The vertical singlet–triplet gap of 2-cyclopentenone, by partitioning

2-Cyclopentenone, C₅H₆O, has the SMILES O=C1C=CCC1, whose order numbers its heavy atoms. Its heavy atoms are held planar, with these (x, y, z) in Å and their images under x → −x: O1 (0, −2.54, −0.08), C2 (0, −1.33, 0.04), C3 (0, −0.56, 1.31), C4 (0, 0.76, 1.05), C5 (0, 1.08, −0.43), C6 (0, −0.31, −1.11), H on C5 (0.88, 1.68, −0.70), H on C6 (−0.88, −0.48, −1.74). The other hydrogens lie on the outer bisectors, with C–H = 1.09 Å. π means odd in x. Ĥ is the Coulomb Hamiltonian of 8 π electrons (36 more are frozen) in 8 orbitals: π₁² π₂² π₃² π₄² of Hartree–Fock (RHF) in cc-pVDZ, and the 4 virtual π combinations closest to the STO-3G space. Its rounded integrals define a finite-basis problem, not the continuum one. Energies are in mEh, with totals counted from E(RHF) = −267.704 Eh. The Fock levels are π₁ −645 (35% on H), π₂ −544 (32% on H), π₃ −496 (32% on O1), π₄ −377 (42% on C3), π₅ 186 (36% on C4), π₆ 344 (34% on C3), π₇ 562 (49% on H) and π₈ 728 (45% on H). Percentages are uncertified weights of orbitals on atoms (all H together) and, below, of vectors in excitations i → a of the RHF determinant (only the largest are listed). The active orbitals are then relaxed to minimize the mean energy of the two states below (CASSCF), and keep their names.

Bound G = E(triplet) − E(singlet) between the lowest states of each spin in these orbitals (labels in Cs), from growing sets of perturbatively selected configurations. Bounds are rounded outwards. Widths are taken from the printed bounds; other table entries, intermediate steps and diagnostics use unrounded values.

As an exception, the bounds on G come from the printed bounds on the two energies. The Ritz bound U is rounded up.

Each set starts from the heaviest configuration in its spin's lowest state, as found by an untimed diagonalization. The kept configurations give a Ritz bound U, with residual r. Replacing Ĥ's block among the others by anything smaller gives a lower bound, as a small Schur complement. Two choices are a flat floor q, and a scaled diagonal U + κ(D − U), with D each configuration's mean energy. The best q and κ are found from that whole block, and proved by Cholesky factorizations. For small r, the scaled bound is usually about U − e₂/κ, where e₂ = Σr²/(D − U) is the second-order correction.

The singlet (1764 ¹A′ states) starts from RHF's occupations. Its largest second-order terms are 9.38 (π₄² → π₅²), 6.01 (π₃ π₄ → π₅ π₆) and 4.01 (π₄² → π₆²). With a residual norm of 268.29 and q = 252, the flat bound is 127.74 − √(124.26² + 268.29²) ≈ −168.0.
kept | ms | U | ‖r‖ | q | flat bound | e₂ | κ | scaled bound | state that limits κ
1 | 2000 | 3.5 | 268 | 252 | −168.0 | 60.1 | 0.34 | −126.9 | 15% π₄² → π₅²
6 | 1900 | −19.6 | 244 | 275 | −160.5 | 42.7 | 0.47 | −102.2 | 16% π₂ π₄ → π₅²
28 | 1700 | −48.1 | 181 | 292 | −135.4 | 20.4 | 0.55 | −85.4 | 7.3% π₂ π₄ → π₅ π₈
107 | 1800 | −67.6 | 85.8 | 530 | −81.8 | 3.29 | 0.60 | −73.6 | 4.7% π₂ π₄² → π₅ π₆ π₈
312 | 1500 | −70.7 | 45.0 | 754 | −73.5 | 0.758 | 0.62 | −72.1 | 5.8% π₂ π₄² → π₅ π₆ π₈
794 | 2900 | −71.49 | 15.8 | 959 | −71.75 | 0.0825 | 0.69 | −71.62 | 5.1% π₂² π₃ → π₅ π₇ π₈
With 312 kept, the scaled bound is 0.52 under the uncertified −71.581, and the flat one 1.9. Plain U − e₂ is no bound: with 1 kept it gives −56.6, above that −71.581.

The triplet (2352 ³A′ states) starts from π₄ → π₅. Left outside is a state that is 49% π₃ → π₅, too low for a useful κ. With a residual norm of 261.12 and q = 180, the flat bound is 186.97 − √(6.97² + 261.12²) ≈ −74.3.
kept | ms | U | ‖r‖ | q | flat bound | e₂ | κ | scaled bound | state that limits κ
1 | 2100 | 194.0 | 261 | 180 | −74.3 | – | – | – | 49% π₃ → π₅
9 | 3800 | 135.6 | 243 | 286 | −47.3 | 47.3 | 0.42 | 40.2 | 47% π₃ → π₅
35 | 4600 | 109.1 | 203 | 554 | 25.2 | 26.3 | 0.53 | 60.4 | 12% π₁ π₄ → π₅ π₇
131 | 3500 | 89.8 | 132 | 624 | 55.7 | 9.60 | 0.56 | 71.9 | 12% π₁ π₄ → π₅ π₇
400 | 3800 | 81.0 | 69.5 | 645 | 71.2 | 2.15 | 0.62 | 77.3 | 5.9% π₂ π₄ → π₆ π₈
1060 | 7200 | 78.84 | 24.3 | 1258 | 78.31 | 0.219 | 0.71 | 78.52 | 6.2% π₁ π₂ → π₈²
With 400 kept, the scaled bound is 1.3 under the uncertified 78.606, and the flat one 7.4. Plain U − e₂ is no bound: with 9 kept it gives 88.3, above that 78.606. Ignoring the signs outside the kept 400, as Gershgorin's discs do, would cut κ from 0.62 to −0.40.

Row by row, with the better lower bound, G lies in [−77.8, 320.9], [59.8, 237.8], [108.5, 194.5], [139.5, 163.4], [148.0, 153.1] and [150.01, 150.46]. The last is [4.081, 4.095] eV, with a width of 0.30% of the uncertified |G| = 150.2 mEh. In this space the singlet is lower, as row 2 is the first to show.

Varying O1–C2 (moving its two sides rigidly), with new orbitals and about 45% kept:
O1–C2 | singlet | energy | triplet | energy | G
1.10 Å | ¹A′, 92% RHF's occupations | [−50.608, −50.511] | ³A′, 81% π₄ → π₅ | [104.85, 105.12] | [155.361, 155.728]
1.22 Å | ¹A′, 91% RHF's occupations | [−71.62, −71.49] | ³A′, 76% π₄ → π₅ | [78.52, 78.84] | [150.01, 150.46]
1.30 Å | ¹A′, 89% RHF's occupations | [−57.94, −57.80] | ³A′, 76% π₄ → π₅ | [83.48, 83.80] | [141.28, 141.74]
1.50 Å | ¹A′, 85% RHF's occupations | [17.736, 17.815] | ³A′, 77% π₄ → π₅ | [119.27, 119.45] | [101.455, 101.714]

So G falls at each step from 1.10 Å to 1.50 Å.